TM gap above band 3 of a hexagonal photonic crystal of round rods, with plane group p3

Light in the plane of an infinite crystal obeys −∇²E = (2πν)² εE, for the field perpendicular to the plane, where ν is 1 over the vacuum wavelength. The cell is spanned by two unit vectors 120° apart. With centres in fractional coordinates, ε = 4 in discs of radius 0.1 centred at (0.45, 0.4), (0.6, 0.05) and (0.95, 0.55); and ε = 1 elsewhere. Bound max ν₃(k) and min ν₄(k) over the Brillouin zone.

Bounds, including that on |k|, are rounded outwards (lower ones down, upper ones up). So are the percentages that bound gap/midgap, which come from the printed bounds on ν.

Wave vectors are listed in the reciprocal basis, so exp(2πi G·r) is periodic for integers G = (h, j), and |G|² = (4/3)[h² + hj + j²]. The discs fill f = 3×π×0.1²/(√3/2) ≈ 0.1088 of the cell. So ε has mean 1.326 and Fourier coefficients 3 × f F S, where F = 2J₁(x)/x at x = 2π|G| × radius, and S is the mean of exp(−2πi G·r) over the centres. These are the first few, with each entry calculated from unrounded values:

G | G² | x | F | S | coefficient
(1, 0) | 4/3 | 0.73 | 0.936 | −0.270 + 0.196i | −0.082 + 0.060i
(1, 1) | 4 | 1.26 | 0.815 | −0.333 + 0.539i | −0.089 + 0.144i
(2, 0) | 16/3 | 1.45 | 0.759 | 0.642 + 0.075i | 0.159 + 0.019i
(1, 2) | 28/3 | 1.92 | 0.605 | 0.214 − 0.119i | 0.042 − 0.024i
(2, 1) | 28/3 | 1.92 | 0.605 | −0.420 − 0.753i | −0.083 − 0.149i
(3, 0) | 12 | 2.18 | 0.514 | 0.103 + 0.317i | 0.017 + 0.053i
(2, 2) | 16 | 2.51 | 0.393 | 0.127 | 0.016

Write [g] for a function's matrix in the kept plane waves. Ritz's method, with [ε], gives upper bounds. By Cauchy–Schwarz, multiplication by a positive g is at least the operator that is [1/g]⁻¹ on those waves and 0 on the rest. Apply that to g = c − ε, with a constant c > 4. The omitted waves then decouple and see ε = c. So replacing [ε] by c − [1/g]⁻¹ gives lower bounds, so long as each omitted wave has |k + G|² ≥ cν².

Symmetry and time reversal leave 1/6 of the zone, a triangle with corners Γ = (0, 0), K′ = (2/3, −1/3) and K = (1/3, 1/3). There |k| ≤ 0.667, so c = (least omitted |G| − 0.667)²/1.09², rounded down, serves up to ν = 1.09. Where a coarse search puts the edges:

waves | next G² | c | ν₃ at Γ | ν₄ at M = (1/2, 0) | time
13 | 16/3 | 2.27 | ≤ 0.852, no lower bound | ≤ 0.935, no lower bound | 3 ms
43 | 52/3 | 10.2 | [0.811, 0.829] | [0.9179, 0.9274] | 11 ms
121 | 48 | 32.9 | [0.8234, 0.8261] | [0.9245, 0.9256] | 64 ms
349 | 388/3 | 96.4 | [0.82524, 0.82572] | [0.92517, 0.92538] | 0.99 s

With 349 waves, the symmetry points and corners have:

k | vacuum ν² | ν₃ | ν₄
Γ | 0, 4/3 (×6) | [0.825, 0.826] | [1.025, 1.026]
M = (1/2, 0) | 1/3 (×2), 1 (×2) | [0.774, 0.776] | [0.925, 0.926]
K′ | 4/9 (×3), 16/9 (×3) | [0.604, 0.606] | [1.010, 1.012]

The quadratic form is convex in k. So on a triangle, the top Ritz value in the centre's three lowest states is greatest at a corner, and bounds ν₃ from above. Five triangles give ν₃ ≤ 0.8823:

corners | its ν there
Γ, (1/3, −1/6), (1/6, 1/6) | 0.8787, 0.8131, 0.8130
(1/6, 1/6), (1/3, −1/6), (1/3, 1/12) | 0.7834, 0.8398, 0.7715
(1/6, 1/6), (1/3, 1/12), K | 0.7590, 0.7703, 0.6124
(1/3, −1/6), (1/2, 0), K | 0.8823, 0.7858, 0.6928
(1/3, −1/6), K′, (1/2, 0) | 0.7613, 0.6134, 0.8178

For ν₄, take the lower-bound form, replace it by its tangent in k at the centre, and add a large penalty, of rank three, on its own three lowest states there. The least eigenvalue is then at most ν₄², and concave in k, so it's least at a corner. Five triangles give ν₄ ≥ 0.8758, as the worst cell keeps the better bound that the same test gave on a larger cell, from which it was cut:

corners | its ν there | bound kept from a larger cell
Γ, (1/3, −1/6), K | 0.9561, 0.8869, 0.8859 | –
(1/3, −1/6), (1/2, −1/4), (1/2, 0) | 0.9713, 0.9878, 0.8796 | –
(1/3, −1/6), (1/2, 0), (1/3, 1/12) | 0.9481, 0.9117, 0.9126 | –
(1/3, 1/12), (1/2, 0), K | 0.9425, 0.8872, 0.9908 | –
(1/2, −1/4), K′, (1/2, 0) | 0.9905, 1.0016, 0.8702 | 0.8758 on (1/3, −1/6), K′, (1/2, 0)

Now bisect the worst cell repeatedly, each half keeping its parent's bound if that is better.

triangles | max ν₃ ≤ | min ν₄ ≥ | gap/midgap ≥ | time
1 + 1 | 0.9437 | 0.8305 | not proved | 0.4 s
5 + 5 | 0.8823 | 0.8758 | not proved | 2.1 s
20 + 20 | 0.8264 | 0.9117 | 9.8% | 9.4 s
80 + 80 | 0.8258 | 0.9251 | 11.3% | 36 s
80 + 240 | 0.8258 | 0.9251 | 11.3% | 96 s

So 0.8258 < ν < 0.9251 has no TM mode. Conversely ν₃ ≥ 0.82524 at Γ and ν₄ ≤ 0.92538 at M = (1/2, 0), which encloses both edges and limits the ratio to 11.5%. Before rounding, the cutoff's uncertainty in those two levels makes up nearly all of the enclosures' combined width. Those two Ritz states hold 71% and 20% of their electric energy where ε = 4.

TE modes fill this gap: band 3 runs from below 0.634 at K′ to above 1.043 at Γ.

With 151 waves and other sizes:

radius | max ν₃ | min ν₄
0.085 | [0.875, 0.880] | [0.943, 0.946]
0.095 | [0.839, 0.843] | [0.930, 0.933]
0.105 | [0.807, 0.811] | [0.916, 0.919]
0.115 | [0.778, 0.782] | [0.901, 0.904]

Raising ε anywhere lowers every frequency, so 0.88 < ν < 0.901 stays free of TM modes even if each radius errs independently by up to 0.015.